Bounds on the magnetization curve of the spin-1 Heisenberg antiferromagnet on a bond-depleted triangular lattice, J = (1/2, 1)

Spins 1 sit on an infinite triangular lattice with 1/4 of its bonds removed. Its 2D cell has four sites (A, B1 to B3), and B1(0,−1) is B1 shifted by (0,−1) cells. Each cell's nine bonds form two symmetry classes:
class 1, J₁ = 1/2: B1–B2, B1–B3, B2–B3 (making triangles)
class 2, J₂ = 1: A–B1, A–B1(0,−1), A–B2, A–B2(−1,0), A–B3(−1,0), A–B3(0,−1) (making a connected net)
H = Σ J Sᵢ·Sⱼ − h Σ Sᶻᵢ counts each bond once, with ħ = 1. Bound the ground-state energy per site e at every h ≥ 0, and the field h* at which all spins become polarized.

Decimal bounds and ranges are rounded outwards (lower ends down, upper ends up). Gaps come from the rounded bounds.

Let c₁, c₂ be the mean of ⟨S·S⟩ over each class, and m that of ⟨Sᶻ⟩, which by site letter is m = (1/4)m(A) + (3/4)m(B). Then e = (3/8)c₁ + (3/2)c₂ − hm. A piece with total spin T has Tᶻ ≤ T, so any rising line under its levels, plotted against T, is an operator inequality in Tᶻ. Averaged over the piece's symmetry copies, it holds for these means in any state. S₁, S₂, … are a piece's spins as listed, and a sum of spins shares its letter with its quantum number.

The bond B1–B2 has levels −2, −1, 1 at T = 0, 1, 2, so c₁ ≥ max[−2, 2m(B) − 2, 4m(B) − 3].
The bond A–B1 likewise gives c₂ ≥ max[−2, m(A) + m(B) − 2, 2m(A) + 2m(B) − 3].
(a) On the triangle {A, B1, B2}, T = S₁+S₂+S₃ gives S₁·S₂ + S₁·S₃ + S₂·S₃ = (1/2)T(T+1) − 3. Its lowest level for each T is −3, −2, 0, 3 at T = 0, 1, 2, 3, and Tᶻ averages to m(A) + 2m(B). So
  c₁ + 2c₂ ≥ max[−3, m(A) + 2m(B) − 3, 2m(A) + 4m(B) − 4, 3m(A) + 6m(B) − 6].
(b) On the six-arm star {A, B1, B2, B1(0,−1), B2(−1,0), B3(−1,0), B3(0,−1)}, K = S₂+…+S₇ and T = S₁+K give S₁·K = (1/2)T(T+1) − (1/2)K(K+1) − 1. Its lowest level for each T is −2, −3, −4, −5, −6, −7, −1, 6 at T = 0, 1, 2, 3, 4, 5, 6, 7, and Tᶻ averages to m(A) + 6m(B). So
  6c₂ ≥ max[−7, 6m(A) + 36m(B) − 37, 7m(A) + 42m(B) − 43].
(c) On the tailed triangle {A, B1(0,−1), B1, B2}, K = S₃+S₄, L = S₂+K and T = S₁+L give 2S₁·L + S₃·S₄ = T(T+1) − L(L+1) + (1/2)K(K+1) − 4. Its lowest level for each T is −6, −7, −7, −1, 7 at T = 0, 1, 2, 3, 4, and Tᶻ averages to m(A) + 3m(B). So
  c₁ + 6c₂ ≥ max[−7, 6m(A) + 18m(B) − 19, 8m(A) + 24m(B) − 25].

Minimizing e under these, with c₁ ≤ 1, c₂ ≤ 1, |m(A)| ≤ 1 and |m(B)| ≤ 1, gives a broken line:
h | optimal c₁, c₂ | optimal m(A), m(B) | e ≥
0 to 6/11 | −1, −1 | −1, 1/2 | −15/8 − (1/8)h
6/11 to 6/5 | 0, −7/6 | −5/6, 3/4 | −7/4 − (17/48)h
6/5 to 2 | 1/3, −7/6 | −2/3, 5/6 | −13/8 − (11/24)h
2 to 6 | 5/7, −7/6 | −2/3, 13/14 | −83/56 − (89/168)h
6 to 108/17 | 5/7, −5/14 | 1/7, 13/14 | −15/56 − (41/56)h
108/17 to 138/17 | 13/17, −5/17 | 3/17, 16/17 | −21/136 − (3/4)h
above 138/17 | 1, 1 | 1, 1 | 15/8 − h
As e is concave in h, and its slope is at least −1, only the corners need proof, each by a positive combination of the inequalities. For example:
  h = 0: e = (3/16)(c₁ + 2c₂) + (3/16)(c₁ + 6c₂) ≥ −9/16 − 21/16 = −15/8
  h = 2: e = (1/8)(c₁ − 4m(B)) + (1/4)(c₁ + 2c₂ − 2m(A) − 4m(B)) + c₂ ≥ −3/8 − 1 − 7/6 = −61/24
  h = 138/17: e = (9/136)(c₁ − 4m(B)) + (3/34)(c₁ + 2c₂ − 3m(A) − 6m(B)) + (15/68)(c₁ + 6c₂ − 8m(A) − 24m(B)) ≥ −27/136 − 9/17 − 375/68 = −849/136

Trial states give upper bounds. In the cone state the spins have azimuth 0° at A, 180° at B1, 180° at B2, 180° at B3 in every cell, and one polar angle θ. So e ≤ −(9/8) sin²θ + (15/8) cos²θ − h cos θ, which is least at cos θ = (1/6)h, up to 1.
State 1 has A down and the rest up: c₁ = 1, c₂ = −1 and m = 1/2, so e ≤ −9/8 − (1/2)h.
State 2 has all spins up: c₁ = 1, c₂ = 1 and m = 1, so e ≤ 15/8 − h.

The pieces are added one at a time below. Gaps are relative to 1.125, the size of the trial energy at h = 0. The last column is what the inequalities allow once e is at most the trial energy, before that is rounded.
h | e ≥ from bonds | with (a) | with (b) | with (c) | e ≤ | gap | m over its saturated value
0 | −3.750 | −2.625 | −2.000 | −1.875 | −1.125 (state 1) | 67% | ≤ 0.59
2 | −3.875 | −2.875 | −2.542 | −2.542 | −2.125 (state 1) | 37% | 0.12 to 0.64
4 | −4.625 | −3.875 | −3.625 | −3.602 | −3.125 (state 1) | 42% | 0.34 to 0.76
6 | −5.625 | −4.875 | −4.750 | −4.661 | −4.125 (state 2) | 48% | 0.40 to 1.00
8 | −7.125 | −6.375 | −6.209 | −6.155 | −6.125 (state 2) | 2.7% | 0.73 to 1.00

Above h = 138/17 the lower bound equals the polarized state's energy, so h* ≤ 138/17. The cone is lower than that state up to h = 6. Small tilts εu, with u = 3, −1, −1, −1 on A, B1, B2, B3, do better. As Σ(uᵢ − uⱼ)² is 0 and 96 by class, they change a cell's energy by ε²/2 times hΣSᵢuᵢ² − ΣJSᵢSⱼ(uᵢ − uⱼ)² = 12h − 96, which is negative for h < 8. So 8.000 ≤ h* ≤ 8.118.